Weighted clusters for the spin-1/2 Heisenberg model in a field on the square-kagome lattice with the short diagonals of its octagons, J = (1, 1, 1, 1), h = 2.5

Spins 1/2 sit on the infinite square-kagome lattice with the short diagonals of its octagons. Its 2D cell has six sites (A1, A2, B1 to B4), and B2(1,0) is B2 shifted by (1,0) cells. Each cell's 20 bonds form four symmetry classes:
class 1, J₁ = 1: A1–B1, A1–B2, A1–B3, A1–B4, A2–B1, A2–B2(1,0), A2–B3(1,−1), A2–B4(0,−1) (making a connected net)
class 2, J₂ = 1: B1–B2, B1–B4(0,−1), B2–B3(0,−1), B3–B4 (making squares)
class 3, J₃ = 1: A1–A2, A1–A2(−1,0), A1–A2(0,1), A1–A2(−1,1) (short diagonals, making a connected net)
class 4, J₄ = 1: B1–B2(1,0), B1–B4, B2–B3, B3–B4(−1,0) (short diagonals, making squares)
H = Σ J Sᵢ·Sⱼ − h Σ Sᶻᵢ counts each bond once, with h = 2.5 and ħ = 1. Bound the ground-state energy per site, e.

Bounds are rounded outwards (lower ones down, upper ones up), and the levels in the term-by-term sum down. Unless stated otherwise, gaps and percentages come from the printed numbers.

Let c₁, c₂, c₃, c₄ be the means of ⟨S·S⟩ over each class and m(A), m(B) those of ⟨Sᶻ⟩ over each letter's sites. Then e = (4/3)c₁ + (2/3)c₂ + (2/3)c₃ + (2/3)c₄ − (5/6)m(A) − (5/3)m(B). Let each bond take the field 0.3125 |J| from an A site and (5/12)|J| from a B site. One bond splits by its total Sᶻ, with levels −0.25 ± √(0.5² + (5/96)²), −11/96, 59/96 in class 1; −0.75, 0.25, −1/6, 2/3 in classes 2 and 4; −0.75, 0.25, −0.0625, 0.5625 in class 3. Term by term, e ≥ −(4/3) × 0.7528 − 2 × 0.75 > −2.5038.

Any state bounds e from above. These repeat a unit along the given cell vectors, perhaps with commuting or disjoint gates on top, so that interval arithmetic can evaluate them on the infinite lattice.
optimized unit | repeated by | e ≤
six unentangled spins | (1,0) (0,1) | −0.7976
six spins with 20 commuting gates exp(−iθSᶻSᶻ), one a bond, in local axes | (1,0) (0,1) | −0.8899
one 16-site and one 2-site cluster | (1,1) (1,−2) | −0.8682
one 12-site cluster joined by three 4-site gates | (1,1) (1,−1) | −0.9057

For Anderson's cluster bound, spread one cell's total couplings, 8 for c₁, 4 for c₂, 4 for c₃, 4 for c₄, −5 for m(A) and −10 for m(B), over the matching terms in a cluster, to make an operator W. Averaged over its symmetry copies, ⟨W⟩ = 6e in the ground state, so e ≥ λ/6 for its lowest eigenvalue λ. The weights can be tuned, and other terms added with weights that cancel over equivalent places, since neither changes that average. These are five of 38 clusters tried with tuned weights, each the best trade-off of bound and simplicity in its size range, except IV, picked as a weaker contrast:
I, a triangle with four of its ten neighbours: A1, B1, B2, B3, B4, A2, A2(−1,0)
II, A1 with its eight neighbours: A1, B1, B2, B3, B4, A2, A2(−1,0), A2(0,1), A2(−1,1)
III, a triangle with eight of its ten neighbours and one further site: A1, B1, B4, A2, A2(0,1), A1(1,0), B2(1,0), B3(1,0), B2, B3, A2(−1,0), A2(−1,1)
IV, a triangle with six of its ten neighbours and three further sites: A1, B1, B2, A2, A2(−1,0), A1(0,−1), B3(0,−1), B4(0,−1), B3, B4, B1(0,−1), B2(0,−1)
V, B1 with its six neighbours and seven further sites: B1, B2, B4(0,−1), B3(0,−1), A1, A2, B4, B2(1,0), A1(0,−1), A2(−1,0), B3, B3(1,−1), A1(1,0), A2(0,1)

The table has certified lower bounds on e, with the number of free weights in brackets. The gap is from a row's best bound to the best trial state's energy, relative to that energy's magnitude, 0.9057.
cluster | sites | bonds by class | equal weights | tuned weights | added pair terms | added three-site terms | gap | seconds
I | 7 | 6+2+2+2 | −1.2751 | −1.1359 (5) | −1.1334 (11) | −1.1319 (21) | 25% | 0.4
II | 9 | 8+2+4+2 | −1.2583 | −1.0612 (2) | −1.0602 (4) | −1.0597 (5) | 17% | 0.7
III | 12 | 12+2+6+5 | −1.2209 | −1.0329 (15) | −1.0166 (51) | −1.0093 (217)* | 11% | 49
IV | 12 | 12+6+4+4 | −1.1016 | −1.0457 (6) | −1.0438 (18) | −1.0411 (55) | 15% | 8
V | 14 | 14+6+7+4 | −1.0669 | −1.0030 (19) | −0.9900 (75) | not run | 9.3% | 24
A * marks a search that stopped early. On V, tuned weights close 40% of the gap from −1.0669 and added pair terms 8.1%.

Number the sites of IV from 1 to 12. Each row's terms share its weight evenly.
for | terms | equal weight | mean in a ground state of that W | tuned weight
c₁ | 1–2, 1–3, 6–7, 6–8 | 8/3 | −0.071 | 3.57
c₁ | 1–9, 1–10, 6–11, 6–12 | 8/3 | −0.216 | 1.02
c₁ | 2–4, 3–5, 4–8, 5–7 | 8/3 | 0.025 | 3.41
c₂ | 2–3, 7–8 | 4/3 | −0.373 | 1.78
c₂ | 2–8, 3–7 | 4/3 | −0.284 | 1.94
c₂ | 9–10, 11–12 | 4/3 | −0.003 | 0.28
c₃ | 1–4, 1–5, 4–6, 5–6 | 4 | −0.423 | 4
c₄ | 2–10, 3–9, 7–12, 8–11 | 4 | −0.209 | 4
m(A) | 1, 6 | −2.5 | −0.252 | −2.66
m(A) | 4, 5 | −2.5 | 0.304 | −2.34
m(B) | 2, 3, 7, 8 | −5 | 0.127 | −7.37
m(B) | 9, 10, 11, 12 | −5 | 0.347 | −2.63
Equal weights let m(A) be −0.252 on site 1 but 0.304 on the equivalent site 4. Tuning gives these two terms the weights −1.3 and −1.2, and both means become 0.009 in a mixture of the tuned W's lowest states. For total Sᶻ = 0, 1, 2, 3, 4, W's lowest levels are −6.0853, −6.2741, −6.2741, −6.0796, −5.5165, and no other sector goes below the least of them. With these rounded weights, interval Cholesky factorization proves W ≥ −6.2741, so e ≥ −1.0457.

That optimum still tells apart operators that the lattice makes equivalent. Added terms equalize the sets (a) and (b) in turn, each the best of up to four tried, using four of the twelve further free weights.
set | added terms | mean just before its turn | weight
(a) | SˣSˣ + SʸSʸ on 2–3, 7–8 | −0.197 | 0.55
(a) | SˣSˣ + SʸSʸ on 2–8, 3–7 | −0.195 | 0.83
(a) | SˣSˣ + SʸSʸ on 9–10, 11–12 | −0.204 | −1.38
(b) | Sᶻ₁Sᶻ₂, Sᶻ₁Sᶻ₃, Sᶻ₆Sᶻ₇, Sᶻ₆Sᶻ₈ | −0.006 | 0.26
(b) | Sᶻ₁Sᶻ₉, Sᶻ₁Sᶻ₁₀, Sᶻ₆Sᶻ₁₁, Sᶻ₆Sᶻ₁₂ | −0.004 | 0.88
(b) | Sᶻ₂Sᶻ₄, Sᶻ₄Sᶻ₈, Sᶻ₃Sᶻ₅, Sᶻ₅Sᶻ₇ | −0.011 | −1.14
The twelve earlier weights are now 3.51, 0.77, 3.72, 1.57, 1.34, 1.09, 4, 4, −2.84, −2.16, −7.16, −2.84. With this rounding, W ≥ −6.2655, so e ≥ −1.0443, a gain of 0.0014. With unrounded weights, the two steps bring 61% and 39% of the gain. The table's −1.0438 comes from a separate certificate, with all 18 free weights tuned to seven decimals.

The best lower bound is the table's entry for V with added pair terms, whose certificate isn't printed. So −0.9900 ≤ e ≤ −0.9057, which is 0.1081 to 0.1924 below the unentangled state's −0.7976.
uncertified mean | optimum of cluster V | best trial state | difference × coefficient in e
c₁ | −0.0070 | 0.0088 | 0.0211
c₂ | −0.2072 | −0.1987 | 0.0057
c₃ | −0.3383 | −0.2573 | 0.0540
c₄ | −0.2339 | −0.1958 | 0.0254
m(A) | 0.1140 | 0.1459 | −0.0266
m(B) | 0.2196 | 0.2168 | 0.0047
The last column adds up to 0.0843, which is cluster V's gap.

Retuning cluster III, without added terms, at other values of h gives these bounds, beside some of its uncertified means:
h | e ≥ | m(A) | m(B)
1 | −0.8785 | 0.07 | 0.04
1.5 | −0.9118 | 0.12 | 0.06
2 | −0.9596 | 0.14 | 0.11
3 | −1.1207 | 0.18 | 0.21
3.5 | −1.2334 | 0.21 | 0.28
4.5 | −1.5285 | 0.30 | 0.35
Used as a trial state at another h, the original ground state has energy e + (−(1/3)m(A) − (2/3)m(B))(h − 2.5), which can't be below that row's bound. Since e ≤ −0.9057, h = 4.5 gives (1/3)m(A) + (2/3)m(B) ≤ (−1.5285 + 0.9057)/(−2) ≤ 0.312 and h = 1 gives (1/3)m(A) + (2/3)m(B) ≥ (−0.8785 + 0.9057)/1.5 ≥ 0.018.